The 2sσ level of PO²²⁺ at R = 0.3 bohr

An electron in ℝ³ has H = −½Δ − 15/r_A − 8/r_B in atomic units, with A and B fixed 0.3 apart. In ξ = (r_A+r_B)/0.3 and η = (r_B−r_A)/0.3, 2sσ has axial angular momentum m = 0, one node in ξ and no node in η. We enclose the 2sσ eigenvalue E.

Bounds are rounded outwards (lower ones down, upper ones up). Gaps and percentages come from the printed numbers, unless stated otherwise.

At R = 0 the level is the 2s state of charge 23, at −529/8. At large R, 2sσ becomes A's n = 2 parabolic state with n₁ = 1, n₂ = 0, at −225/8.

With E = −(200/9)p², 2r_Ar_B(H−E) splits into
X = −∂(ξ²−1)∂ + p²(ξ²−1) − 6.9ξ on ξ > 1 and Y = −∂(1−η²)∂ + p²(1−η²) − 2.1η on |η| < 1.
Let α be X's second eigenvalue, and β Y's lowest. Both grow with p, and they cancel at the p of 2sσ. So any p and λ with α ≥ λ ≥ −β prove E ≥ −(200/9)p², and the reverse inequalities prove the reverse.

For a lower bound take p = 1.42 and λ = −0.4, and put ν = 6.9/2p = 345/142 and x = 2.84(ξ−1). Expand in Laguerre functions, f = e^(−x/2) Σ cₖLₖ(x). X is the diagonal 5.68(k+1/2) − ν(ν−1) − 6.9, plus D†D with D = x d/dx + x/2 − 203/142. D†D is a sum of squares that link neighbouring k. Dropping the squares that reach k ≥ 3 can only lower X + 0.4. It leaves a diagonal tail ≥ 9.90 and this form, exact in the proof and rounded here:
−7.133c₀² − 1.453c₁² + 4.227c₂² + (1.430c₀ + c₁)² + (0.4296c₁ + 2c₂)².
Gaussian elimination, here and below on the exact form, gives the pivots −5.09 (c₀), 0.133 (c₁), 2.67 (c₂). Each negative one counts an eigenvalue under λ, and with one negative pivot, α ≥ −0.4.

On series Σ (2l+1)uₗPₗ(η) of Legendre polynomials, Y − 0.4 has the form Σ [(2l+1)(l²+l−2.5)uₗ² + 2.1(l+1)(uₗ−uₗ₊₁)² + 2.0164(l+1)(l+2)(uₗ−uₗ₊₂)²/(2l+3)]. Dropping the squares that reach l ≥ 4 leaves a tail ≥ 17.5 and this symmetric 4×4 band matrix:
l | diagonal | to l+1 | to l+2 | pivot
0 | 0.9443 | −2.1 | −1.344 | 0.944
1 | 7.220 | −4.2 | −2.420 | 2.55
2 | 29.34 | −6.3 | – | 7.16
3 | 75.22 | – | – | 48.9
With no negative pivot, β ≥ 0.4 and E ≥ −(200/9)(1.42)² ≥ −44.81.

For an upper bound keep every square, but set the coefficients with k ≥ 3 or l ≥ 4 to zero, which can only raise α and β. At p = 1.405, λ = −0.5 and ν = 690/281, X + 0.5 gives
−7.164c₀² − 1.544c₁² + 4.076c₂² + (1.456c₀ + c₁)² + (0.4555c₁ + 2c₂)² + (−0.5445c₂)²,
with pivots −5.05 (c₀), 0.0833 (c₁), −1.59 (c₂), so α < −0.5. Y − 0.5 gives Σ [(2l+1)(l²+l−2.6)uₗ² + 2.1(l+1)(uₗ−uₗ₊₁)² + 1.974025(l+1)(l+2)(uₗ−uₗ₊₂)²/(2l+3)], which is about −0.81 at (u₀, u₁, u₂, u₃) = (8, 3, 1, 0). So β < 0.5 and E < −43.86.

Keeping N Laguerre and L Legendre terms, and tuning p, gives these bounds on E. The spreads are the distances between the two bounds on α, and on β, at the true p.
N | L | α spread | β spread | lower | upper | gap/(−E) | time
0 | 0 | – | – | −71.7 | none | – | 4 ms
3 | 2 | 0.003 | 2 | −53.4 | −43.2 | 23% | 6 ms
3 | 4 | 0.003 | 0.02 | −44.38 | −44.22 | 0.36% | 7 ms
4 | 6 | 0.0002 | 2×10⁻⁵ | −44.2389 | −44.2377 | 0.0027% | 6 ms
5 | 8 | 2×10⁻⁵ | 5×10⁻⁹ | −44.238223 | −44.238141 | 0.00019% | 7 ms
6 | 8 | 2×10⁻⁶ | 5×10⁻⁹ | −44.2381815 | −44.2381720 | 2.1×10⁻⁵% | 6 ms
8 | 8 | 4×10⁻⁸ | 5×10⁻⁹ | −44.23817621 | −44.23817595 | 5.9×10⁻⁷% | 7 ms
The first row, with no squares, solves 6p + 3.45/p − 11.9025/p² = 9. With long cuts but one whole group of squares omitted, the bound is −51.7 without D†D (17% too low), −51.3 without 2.1(1−η) (16% too low) and −51.0 without p²(1−η²) (15% too low).

Uncertified, the eigenfunctions of X and Y for 2sσ have ⟨ξ⟩ = 1.970, ⟨ξ²⟩ = 4.718, ⟨η⟩ = 0.600 and ⟨η²⟩ = 0.506. So ⟨1/r_A⟩ = (20/3)(1.970 + 0.600)/(4.718 − 0.506) = 4.07, ⟨1/r_B⟩ = (20/3)(1.970 − 0.600)/(4.718 − 0.506) = 2.17. Their unrounded values give ⟨−½Δ⟩ = 34.1 and, by the virial theorem, dE/dR = 34.

Changing the number of ξ nodes from 1, cuts that reach a gap of 0.01% before rounding give:
level | ξ, η nodes | p | N | L | E
1sσ | 0, 0 | 2.5 | 2 | 7 | [−139.69, −139.67]
2sσ | 1, 0 | 1.4 | 4 | 6 | [−44.239, −44.237]
3sσ | 2, 0 | 1.0 | 5 | 5 | [−22.095, −22.092]
4sσ | 3, 0 | 0.77 | 7 | 5 | [−13.266, −13.265]
5sσ | 4, 0 | 0.63 | 13 | 4 | [−8.8478, −8.8470]
Written as −529/(2(n−δ)²), their midpoints have the quantum defects δ ≈ −0.376, −0.445, −0.460, −0.465 and −0.468.